Beyond T2 with three-electron density matrices: singlet GaP at 2.5 Å, (6e, 7o)

The bond is stretched from 2.08 to 2.5 Å. H is the Coulomb Hamiltonian of 6 electrons in the 7 natural orbitals of a ¹A₁ CASSCF/cc-pVDZ solution, with 20 inner orbitals (11 a₁, 1 a₂, 4 b₁, 4 b₂) kept full. This finite model is defined by its integrals in double precision, and its lower bounds say nothing about the continuum.

Orbitals (C2v labels; main atomic weights; outer means beyond the valence shells):
1 (a₁): mixed σ; Ga 4s 61%, P 3s 21%
2 (b₁), 3 (b₂): π; P 3p 76%, Ga 4p 24%
4 (a₁): σ; P 3p 63%, Ga 4p 23%
5 (b₁), 6 (b₂): π*; Ga 4p 72%, P 3p 24%
7 (a₁): outer P dδ

The determinant Φ with occupations |2220000⟩ lies at −2263.8126 hartree. E is H's lowest singlet eigenvalue, in millihartree (mEh) from there, and −E will be called the correlation energy. How much of the gap that the two-electron conditions leave do the four three-electron conditions close, and which of them matter?

Energy bounds are rounded outwards (lower ones down, upper ones up). The gaps and percentages that follow come from the printed numbers, except the last sentence's shares, which are rounded to add up to 100%.

⟨H⟩ is linear in the one- and two-electron density matrices (the moments), so its minimum under conditions that every state obeys is a lower bound, here certified in interval arithmetic. The minimizing moments are called the optimum. With annihilators a, occupations n = a†a and their total N, ⟨B†B⟩ ≥ 0 for any linear combination B of monomials aa (D), a†a† (Q) or a†a (G). For aaa (T1) or a†aa (T2), the three-electron terms cancel in ⟨B†B + BB†⟩ ≥ 0. The moments are spin-invariant, and obey the sum rules ⟨X(N − 6)⟩ = ⟨XS_z⟩ = 0 for X = 1 or a†a.

Full CI (142 ¹A₁ functions) gives a state Ψ with the leading weights |2220000⟩ 0.758, |2202000⟩ 0.057, |2022000⟩ 0.057, |1211010⟩ 0.023, |1121100⟩ 0.023, |2110110⟩ 0.017. Another singlet lies only about 18 mEh higher, so an optimum may resemble a mixture of states more than Ψ. Ψ proves E ≤ −101.866 and is numerically exact, so a lower bound's gap to that is its own slack. With two-electron moments alone:
conditions | E ≥ | gap | gap over −E | seconds
DQG | −123.4 | 21.534 | 21% | 0.1
DQG+T1 | −115.35 | 13.484 | 13% | 0.2
DQG+T1+T2 | −104.40 | 2.534 | 2.5% | 1

T1 and T2 each ask only that a sum of two squares be positive. With three-electron moments as further unknowns, each square can be held positive alone: ⟨B†B⟩ ≥ 0 for B of type aaa (D3) and a†a†a† (Q3), which add up to T1, and a†aa (E3) and a†a†a (F3), which add up to T2. The sum rules, now also with X = a†a†aa, tie the 20 electron triples to the 15 pairs. The unknowns grow from 209 to 2,027, and the new conditions are matrices of these sizes, by spatial symmetry.
operators | a₁ | a₂ | b₁ | b₂
D3, Q3, spin 1/2 | 32 | 24 | 28 | 28
D3, Q3, spin 3/2 | 7 | 12 | 8 | 8
E3, F3, spin 1/2 | 99 | 72 | 86 | 86
E3, F3, spin 3/2 | 39 | 36 | 36 | 36

Each line below adds some of them to DQG+T1+T2. An eigenvalue is the least value of a condition's mean square over B with coefficients of norm 1, and the last column has those below −10⁻⁵ of the conditions left out, at the optimum found. That optimum is uncertified. Its three-electron moments do not enter ⟨H⟩ and need not be unique, so one violated inequality can sometimes be mended at no cost, even where the whole condition cannot.
added | E ≥ | gap over −E | share of the DQG+T1+T2 gap closed | seconds | eigenvalues
D3 and Q3 | −104.40 | 2.5% | 0% | 7.9 | E3 −0.020, F3 −0.021
E3 | −102.625 | 0.75% | 70% | 10 | D3 −0.00042, Q3 −0.0016, F3 −0.0040
F3 | −103.039 | 1.2% | 54% | 9.5 | D3 −0.0023, Q3 −0.00027, E3 −0.0043
E3 and F3 | −102.194 | 0.32% | 87% | 12 | D3 −0.00017, Q3 −0.00016
all four | −102.179 | 0.31% | 88% | 12 | –

With D3 and Q3, the optimum violates F3, for example on orbitals 1 [mixed σ], 2, 3 [π], 4 [σ] and 5, 6 [π*]. Take B₁ = a†₁↑a†₄↑a₁↓, B₂ = a†₁↑a†₃↑a₆↓ and B₃ = a†₁↑a†₂↑a₅↓.
rounded mean of | Ψ | optimum
B₁†B₁ = (1−n₁↑)n₁↓(1−n₄↑) = n₁↓ − n₁↑n₁↓ − n₁↓n₄↑ + n₁↑n₁↓n₄↑ | 0.0065 | 0.0039
B₂†B₂ = (1−n₁↑)(1−n₃↑)n₆↓ | 0.0037 | 0.0028
B₃†B₃ = (1−n₁↑)(1−n₂↑)n₅↓ | 0.0037 | 0.0028
B₁†B₂ = (1−n₁↑)a†₁↓a†₃↑a₆↓a₄↑ | 0.0027 | 0.0034
B₁†B₃ = (1−n₁↑)a†₁↓a†₂↑a₅↓a₄↑ | 0.0027 | 0.0034
B₂†B₃ = −(1−n₁↑)a†₂↑a†₆↓a₅↓a₃↑ | 0.0008 | 0.0008
For B = B₁ − B₂ − B₃, the last column gives ⟨B†B⟩ = 0.0039 + 0.0028 + 0.0028 − 2×0.0034 − 2×0.0034 + 2×0.0008 = −0.0025, against 0.0047 in Ψ. T2 lets this pass, because the optimum's ⟨BB†⟩ is about 1.5, which makes up for it. Imposing this 3×3 block alone gains next to nothing.

With E3, the optimum violates F3, for example on orbitals 2, 3 [π] and 5, 6 [π*]. Take B₁ = a†₂↑a†₆↑a₃↓, B₂ = a†₃↑a†₅↑a₃↓, B₃ = a†₂↑a†₃↑a₃↓ and B₄ = a†₂↑a†₃↑a₆↓.
rounded mean of | Ψ | optimum
B₁†B₁ = (1−n₂↑)n₃↓(1−n₆↑) = n₃↓ − n₂↑n₃↓ − n₃↓n₆↑ + n₂↑n₃↓n₆↑ | 0.086549 | 0.089462
B₂†B₂ = (1−n₃↑)n₃↓(1−n₅↑) | 0.019111 | 0.021183
B₃†B₃ = (1−n₂↑)(1−n₃↑)n₃↓ | 0.003594 | 0.004755
B₄†B₄ = (1−n₂↑)(1−n₃↑)n₆↓ | 0.003496 | 0.003837
B₁†B₂ = n₃↓a†₃↑a†₅↑a₆↑a₂↑ | −0.019153 | −0.018853
B₁†B₃ = −(1−n₂↑)n₃↓a†₃↑a₆↑ | −0.005603 | −0.005179
B₁†B₄ = −(1−n₂↑)a†₃↑a†₃↓a₆↓a₆↑ | 0.014406 | 0.014597
B₂†B₃ = (1−n₃↑)n₃↓a†₂↑a₅↑ | 0.001935 | 0.001542
B₂†B₄ = (1−n₃↑)a†₂↑a†₃↓a₆↓a₅↑ | −0.003907 | −0.003959
B₃†B₄ = (1−n₂↑)(1−n₃↑)a†₃↓a₆↓ | 0.000580 | 0.001670
For B = 3B₁ − B₂ + 9B₃ − 16B₄, the last column gives ⟨B†B⟩ = 9×0.089462 + 0.021183 + 81×0.004755 + 256×0.003837 + 6×0.018853 − 54×0.005179 − 96×0.014597 − 18×0.001542 − 32×0.003959 − 288×0.001670 = −0.009496, against 0.086628 in Ψ. T2 lets this pass, because the optimum's ⟨BB†⟩ is about 183, which makes up for it. Imposing this 4×4 block alone gains next to nothing.

With F3, the optimum violates E3, for example on orbitals 2, 3 [π] and 7 [outer P dδ]. Take B₁ = a†₇↓a₃↑a₂↑, B₂ = a†₂↓a₇↑a₃↑ and B₃ = a†₃↓a₇↑a₂↑.
rounded mean of | Ψ | optimum
B₁†B₁ = n₂↑n₃↑(1−n₇↓) = n₂↑n₃↑ − n₂↑n₃↑n₇↓ | 0.79880 | 0.78470
B₂†B₂ = (1−n₂↓)n₃↑n₇↑ | 0.00101 | 0.00090
B₃†B₃ = n₂↑(1−n₃↓)n₇↑ | 0.00101 | 0.00090
B₁†B₂ = n₃↑a†₂↑a†₂↓a₇↓a₇↑ | −0.02548 | −0.02534
B₁†B₃ = −n₂↑a†₃↑a†₃↓a₇↓a₇↑ | 0.02548 | 0.02534
B₂†B₃ = −n₇↑a†₃↑a†₃↓a₂↓a₂↑ | −0.00080 | −0.00039
For B = B₁ + 12B₂ − 12B₃, the last column gives ⟨B†B⟩ = 0.78470 + 144×0.00090 + 144×0.00090 − 24×0.02534 − 24×0.02534 + 288×0.00039 = −0.06010, against 0.09704 in Ψ. T2 lets this pass, because the optimum's ⟨BB†⟩ is about 44, which makes up for it. Imposing this 3×3 block alone gives E ≥ −103.036, closing 0.3% of the gap of that rung.

The optima can be compared with Ψ. In this selection, n with no arrow counts both spins, and S is an orbital's spin.
rounded mean of | Ψ | all four | DQG+T1+T2 | DQG
n₁ | 1.902 | 1.900 | 1.898 | 1.887
n₂, n₃ | 1.792 | 1.787 | 1.758 | 1.642
n₄ | 0.313 | 0.319 | 0.365 | 0.586
n₅, n₆ | 0.097 | 0.099 | 0.106 | 0.113
n₇ | 0.009 | 0.009 | 0.009 | 0.015
a†₄↑a†₄↓a₂↓a₂↑ | −0.216 | −0.216 | −0.226 | −0.170
a†₅↑a†₅↓a₂↓a₂↑ | −0.124 | −0.125 | −0.125 | −0.122
a†₄↑a†₄↓a₁↓a₁↑ | −0.090 | −0.090 | −0.087 | −0.065
S₁·S₄ | −0.024 | −0.024 | −0.023 | −0.018
S₂·S₅ | −0.023 | −0.023 | −0.025 | −0.022

So −102.179 ≤ E ≤ −101.866. The three-electron conditions divide the gap by about 2.534/0.313 = 8.1, for 12 times the run time. What is left is the sum of the certificate's squares in Ψ. In the one found, before rounding, E3 holds 53%, F3 holds 40%, D3 holds 5% and the others 2%.